Euler–Rayleigh sums for a confined well in four dimensions

(a) A particle in four dimensions is kept in r < 1, with ∂ψ/∂n = −2ψ at r = 1. It has H = p² − λv, with ħ = 1 and v = 1 − r⁴. Enclose the coupling λ₁ above which it has a negative level. Also bound the next such coupling λ₂ with the same symmetry.
(b) Enclose the coupling λ₁ above which it has a negative level with angular momentum ℓ = 1. The rest is as in (a).

Bounds are rounded outwards (lower ones down, upper ones up). Gaps and percentages come from the rounded numbers as printed.

(a) The lowest state f is radial. Here ∇²f = f″ + 3f′/r, with weight r³. The wall sets f′(1) = −2f(1). The regular solution of −∇²f = λvf is Σ(−λ)ᵏfₖ, with f₀ = 1, and each rⁿ in vfₖ puts rⁿ⁺²/((n + 2)(n + 4)) into fₖ₊₁. With cₖ = fₖ(1) + fₖ′(1)/2, Σ(−λ)ᵏcₖ is entire of order ½ and equals Π(1 − λ/λⱼ). Newton's identities give sₖ = Σλⱼ⁻ᵏ, and sₖ^(−1/k) < λ₁ < sₖ₋₁/sₖ.

Order 1:
  f₁ = r²/8 − r⁶/48
  c₁ = 1/4 − 1/12 = 1/6
  s₁ = c₁ = 1/6
so λ₁ ≥ 6.

Order 2:
  f₂ = r⁴/192 − 7r⁸/3840 + r¹²/8064
  c₂ = 1/64 − 7/768 + 1/1152 = 17/2304
  s₂ = c₁s₁ − 2c₂ = 1/36 − 17/1152 = 5/384
so λ₁ ≥ 8.76 and λ₁ ≤ 12.8.

Order 3:
  f₃ = r⁶/9216 − 3r¹⁰/51200 + 157r¹⁴/18063360 − r¹⁸/2903040
  c₃ = 1/2304 − 9/25600 + 157/2257920 − 1/290304 = 7547/50803200
  s₃ = c₁s₂ − c₂s₁ + 3c₃ = 5/2304 − 17/13824 + 7547/16934400 = 163/117600
so λ₁ ≥ 8.968 and λ₁ ≤ 9.395.

So 8.968 ≤ λ₁ ≤ 9.395, a gap of 4.7% of λ₁ itself. Numerically (uncertified) λ₁ ≈ 8.9973. On the same scale the lower bounds 6.000, 8.760 and 8.968 miss it by 33%, 2.6% and 0.33%, and the upper bounds 12.800 and 9.395 by 42% and 4.4%.

Removing the first term from s₂, which works best, gives λ₂ ≥ (5/384 − 1/9.395²)^(−1/2) ≥ 24.3, against about 43.7 (uncertified).

(b) Writing ψ = rYf(r), with Y a spherical harmonic, makes f a radial function in 6 dimensions, with ∇²f = f″ + 5f′/r and weight r⁵. The wall sets f′(1) = −3f(1). The regular solution of −∇²f = λvf is Σ(−λ)ᵏfₖ, with f₀ = 1, and each rⁿ in vfₖ puts rⁿ⁺²/((n + 2)(n + 6)) into fₖ₊₁. With cₖ = fₖ(1) + fₖ′(1)/3, Σ(−λ)ᵏcₖ is entire of order ½ and equals Π(1 − λ/λⱼ).

Order 1:
  f₁ = r²/12 − r⁶/60
  c₁ = 5/36 − 1/20 = 4/45
  s₁ = c₁ = 4/45
so λ₁ ≥ 11.25.

Order 2:
  f₂ = r⁴/384 − r⁸/960 + r¹²/11520
  c₂ = 7/1152 − 11/2880 + 1/2304 = 31/11520
  s₂ = c₁s₁ − 2c₂ = 16/2025 − 31/5760 = 653/259200
so λ₁ ≥ 19.9 and λ₁ ≤ 35.3.

Order 3:
  f₃ = r⁶/23040 − r¹⁰/38400 + 13r¹⁴/2903040 − r¹⁸/4561920
  c₃ = 1/7680 − 13/115200 + 221/8709120 − 7/4561920 = 2467/59875200
  s₃ = c₁s₂ − c₂s₁ + 3c₃ = 653/2916000 − 31/129600 + 2467/19958400 = 97309/898128000
so λ₁ ≥ 20.97 and λ₁ ≤ 23.26.

So 20.97 ≤ λ₁ ≤ 23.26, a gap of 11% of λ₁ itself. Numerically (uncertified) λ₁ ≈ 21.210. On the same scale the lower bounds 11.25, 19.90 and 20.97 miss it by 47%, 6.2% and 1.1%, and the upper bounds 35.30 and 23.26 by 66% and 9.7%.

Removing the first term from s₂, which works best, gives λ₂ ≥ (653/259200 − 1/23.26²)^(−1/2) ≥ 38.6, against about 68.7 (uncertified).